Ground-state energy of soft matter in 7 dimensions with the flat-topped repulsion exp(−(r/1.12)⁸)

Identical classical particles lie in 7 dimensions at mean density 1, with the pair energy v(r) = exp(−(r/1.12)⁸). They may coincide. Bound e₀, the infimum of the energy per particle e over all periodic configurations, with any cell and any number of particles in it.

Bounds are rounded outwards (lower ones down, upper ones up). Unless stated otherwise, gaps come from the printed bounds, and shares of the gap are rounded so that they add up.

Poisson summation gives, for any smooth and rapidly falling radial h,
e = [ĥ(0) − h(0)]/2 + ½ Σ n (v − h)(r) + ½ Σ m ĥ(k),
where n is the mean number of partners at distance r, m ≥ 0 is the Bragg intensity at |k| > 0 (1 for each reciprocal vector of a lattice), and transforms use exp(−2πik·x). The first term is Cohn and Kumar's bound if h ≤ v and ĥ ≥ 0. Numerically v̂(0) = 9.959, and v̂ dips to −0.14 at k = 1.15, so h = v isn't allowed. The E₇* crystal has its first Bragg shell at 1.346, and putting that at the dip would take (1.346/1.15)⁷ = 3.0 particles per site.

The best trial crystal from a wider scan, and four of its rivals, with each pair on a site costing v(0) = 1. Both v and e use the unrounded r, and e covers all shells, with the tail bounded.
crystal | per site | first three r (n) on other sites | v(r) | e, at most
E₇ | 2 | 1.486 (252), 2.102 (1512), 2.574 (4144) | 6.75×10⁻⁵, <10⁻¹², <10⁻¹² | 0.509
D₇⁺ | 2 | 1.461 (128), 1.561 (168), 2.138 (896) | 0.000233, 6.35×10⁻⁷, <10⁻¹² | 0.515
E₇* | 2 | 1.421 (112), 1.641 (252), 2.17 (1152) | 0.00122, 6.2×10⁻¹⁰, <10⁻¹² | 0.569
D₇⁺ | 1 | 1.323 (64), 1.414 (84), 1.936 (448) | 0.0226, 0.00156, <10⁻¹² | 0.791
E₇ | 1 | 1.346 (126), 1.903 (756), 2.331 (2072) | 0.0129, <10⁻¹², <10⁻¹² | 0.815
Thick alternating slabs of two crystals do better: E₇ with 2 per site (volume 0.8 per particle, e ≤ 0.5740) and E₇ with 1 per site (volume 1.33 per particle, e ≤ 0.1525). The lever rule gives them 33/53 and 20/53 of the particles, so e₀ ≤ 0.415.

A certificate of degree 3. With x = 0.8πr² and y = πk²/0.8, the transform takes x, x², x³ times e⁻ˣ to 3.5 − y, 15.75 − 9y + y², 86.625 − 74.25y + 16.5y² − y³ times 0.8^(−7/2) e⁻ʸ. So
h = (0.494 + 0.0465x − 0.00106x² − 0.00437x³) e⁻ˣ has
ĥ = 0.8^(−7/2) (0.26150375 + 0.2875125y − 0.073165y² + 0.00437y³) e⁻ʸ.
Interval arithmetic proves h ≤ v and ĥ ≥ 0. It's nearly tight at r = 1.45 (v = 0.0003736, h = 0.0003314) and k = 1.52 (ĥ = 2.8×10⁻⁵). With ĥ(0) = 0.57104 it gives e₀ ≥ 0.03.

Higher degrees, verified in the same way, with the best of five widths. Gaps are relative to the upper bound. The shells (uncertified) are the first with a weight over 0.001 in the relaxed optimum, the cheapest n, m ≥ 0 that obey Poisson's formula to that degree. No configuration need have them.
degree | x/πr² | r (n) | k (m) | lower bound | gap | seconds (for that width)
3 | 0.8 | 1.448 (256) | 1.518 (506) | 0.051 | 88% | 0.06
7 | 0.6 | 0 (0.29), 1.431 (206), 2.125 (2087) | 1.334 (167) | 0.233 | 44% | 0.04
15 | 1.2 | 0 (0.35), 1.426 (196), 2.064 (1464) | 1.309 (146), 1.894 (1074) | 0.271 | 35% | 0.07
27 | 1.2 | 0 (0.35), 1.426 (196), 2.058 (1396) | 1.308 (145), 1.888 (1033) | 0.273 | 34% | 0.2
41 | 2 | 0 (0.35), 1.426 (196), 2.057 (1394) | 1.308 (145), 1.888 (1031) | 0.273 | 34% | 0.3
So 0.273 ≤ e₀ ≤ 0.415.

The gap, from unrounded values, shell by shell in the best trial state (within a slab, m is multiplied by its density):
crystal, per site | shell | n or m | share of gap
E₇, 2 | r = 0 | 1 | under 0.1%
E₇, 2 | r = 1.439 | 252 | 3.7%
E₇, 2 | k = 1.203 | 70 | 29.8%
E₇, 2 | k = 1.39 | 158 | 10.8%
E₇, 1 | r = 1.402 | 126 | 5.9%
E₇, 1 | r = 1.983 | 756 | 1.4%
E₇, 1 | k = 1.236 | 42.1 | 4.3%
E₇, 1 | k = 1.427 | 94.7 | 6.1%
The density difference between the slabs, which is intensity near k = 0, supplies 34.0%. Farther shells supply 4.0%.

The last h also proves e₀ ≥ 0.773ρ − 0.5 at every density ρ. If no two particles are closer than r₀, h ≤ v is only needed beyond it, and degree 41 gives e ≥ 0.314 for r₀ = 0.3, e ≥ 0.392 for r₀ = 0.5 and e ≥ 0.502 for r₀ = 0.7. So no configuration that keeps all particles 0.7 apart can reach e₀.